An acceptor in a spherical valence band

The Luttinger parameters are γ₁ = 1 and γ₂ = γ₃ = 0.1. With spin-3/2 matrices J, in effective atomic units, H = 0.625p² − 0.1(p·J)² − 1/r. Enclose E, the second level with total angular momentum F = 5/2 and odd parity, in the 3D continuum.

Bounds are rounded outwards (lower ones down, upper ones up), and each ε up to which W ≥ 0 is proved is rounded down. Gaps and percentages come from the printed numbers.

The bands' inverse masses are 0.8 and 1.2. The kinetic energy is ½p·Gp for a 12×12 matrix G, whose symmetric choice has eigenvalues 0.6 (×4), 1.1 (×6) and 1.5 (×2). The momenta commute, so 0.2iε_abc J_c can be added to G_ab for free, which makes them 0.8 (×10) and 2 (×2).

The kinetic energy is at least 0.4p², and the sector's second Coulomb level has n = 3, so E ≥ −1/(2·0.8·3²) ≥ −0.06945.

To prove E ≥ ε, show that H − ε has at most one negative eigenvalue. For a share t of the kinetic energy, write H − ε = [t(p² + λ²)/2 − 1/r] + W. The bracket is diagonal in the Sturmians, which are Coulomb functions with the common exponent λ and ⟨1/r⟩ = 1. Its entries are tλn − 1, with n = radial nodes + ℓ + 1, so only the first few are negative. W is a sum of squares ‖Xψ‖². Projecting each Xψ on a few Sturmians can only lower it, and leaves a finite matrix (Bazley–Fox).

Take t = 0.79, λ = 0.39 and ε = −0.06008, so that W = ½p·(G − 0.79)p + 0.0000005. Drop the last term, which is positive. Let c₁ to c₈ be ψ's coefficients on (nℓ) = 2p, 3p, 4p, 4f, 5p, 5f, 6p, 6f. The bracket is nonnegative on all others, and on these it gives
  −0.3838c₁² − 0.0757c₂² + 0.2324c₃² + 0.2324c₄² + 0.5405c₅² + 0.5405c₆² + 0.8486c₇² + 0.8486c₈².
Projected on n ≤ 5, the term in p·(G − t)p adds
  0.09578(c₁ + 0.4552c₂ − 0.1134c₃ + 1.101c₄ − 0.2005c₅ + 0.4867c₆ − 0.1061c₇ + 0.2065c₈)²
  + 0.1109(c₂ + 0.4455c₃ − 0.07621c₄ − 0.4405c₅ + 1.069c₆ − 0.2331c₇ + 0.4536c₈)²
  + 0.1030(c₃ − (8√14/175)c₄ + 0.01497c₅ − 0.003840c₆ − 0.5232c₇ + 1.018c₈)²
  + 0.01235(c₄ + 0.2387c₆ − 0.05415c₈)²
  + 0.003611(c₅ − 0.2566c₆ + (2√7/7)c₇ − (36√7/175)c₈)²
  + 0.009715(c₆ + (√2/3)c₈)²
  + 9.750e-4(c₇)²
  + 0.007293(c₈)².
The sum has the diagonal −0.288, 0.0550, 0.359, 0.365, 0.570, 0.701, 0.887, 0.993. Eliminating c₈ down to c₁ gives the pivots 0.993, 0.882, 0.695, 0.563, 0.361, 0.334, 0.016, −0.358. With only one negative pivot, E ≥ −0.06008.

Now every square is projected on n ≤ N + 1. The upper bound is Rayleigh–Ritz's on n ≤ N, with its own λ, and both are checked in interval arithmetic.
N | functions | λ | t | lower | upper | gap/binding | seconds, given λ
3 | 2 | 0.4 | 0.74 | −0.0600 | −0.0530 | 0.12 | 0.1
4 | 4 | 0.4 | 0.73 | −0.0586 | −0.0546 | 0.070 | 0.1
6 | 8 | 0.4 | 0.71 | −0.05737 | −0.05697 | 0.0070 | 0.1
8 | 12 | 0.6 | 0.31 | −0.057156 | −0.057076 | 0.0014 | 0.1
11 | 18 | 0.6 | 0.31 | −0.057098 | −0.0570864 | 2.0e-4 | 0.2
15 | 26 | 0.8 | 0.17 | −0.05708793 | −0.05708693 | 1.8e-5 | 0.2
21 | 38 | 1 | 0.11 | −0.057087124 | −0.057087032 | 1.6e-6 | 0.1
29 | 54 | 1.2 | 0.079 | −0.0570870443 | −0.0570870362 | 1.4e-7 | 0.2
The binding energy obeys 0.0570870362 ≤ −E ≤ 0.0570870443, and relative gaps use its lower end. The earlier lower bounds fall short of the best upper one by 22% (heaviest mass) and 5.2% (the worked projection).

At N = 15 and λ = 0.8, a small t leaves more Sturmians with tλn < 1, and a large t makes W ≥ 0 fail sooner:
t | 1/(tλ) | W ≥ 0 is proved up to ε = | lower
0.02 | 62.5 | −0.00640 | none found
0.04 | 31.3 | −0.01280 | none found
0.09 | 13.9 | −0.02880 | −0.0570884
0.17 | 7.35 | −0.05440 | −0.05708793
0.34 | 3.68 | −0.10880 | −0.1089

The best Ritz function's moments (uncertified) are ⟨1/r⟩ ≈ 0.114, ⟨r⟩ ≈ 12.1 and ⟨p²⟩ ≈ 0.125. The weights of ℓ = 1 and 3 are 0.9592 and 0.0408.

Other levels, bounded the same way:
sector | level | lower | upper | level − E ≥ | ≤
F = 3/2, even | 1 | −0.518721 | −0.518710 | −0.461634 | −0.461622
F = 3/2, odd | 1 | −0.151201 | −0.151198 | −0.094114 | −0.094110
F = 5/2, even | 1 | −0.066450 | −0.066444 | −0.009363 | −0.009356
F = 5/2, odd | 1 | −0.125687 | −0.125683 | −0.068600 | −0.068595

Varying a factor on γ₂ and γ₃:
factor | binding at least | at most
0.3 | 0.055218 | 0.055219
0.6 | 0.055555 | 0.055556
0.9 | 0.056585 | 0.056586
1 | 0.057087 | 0.057088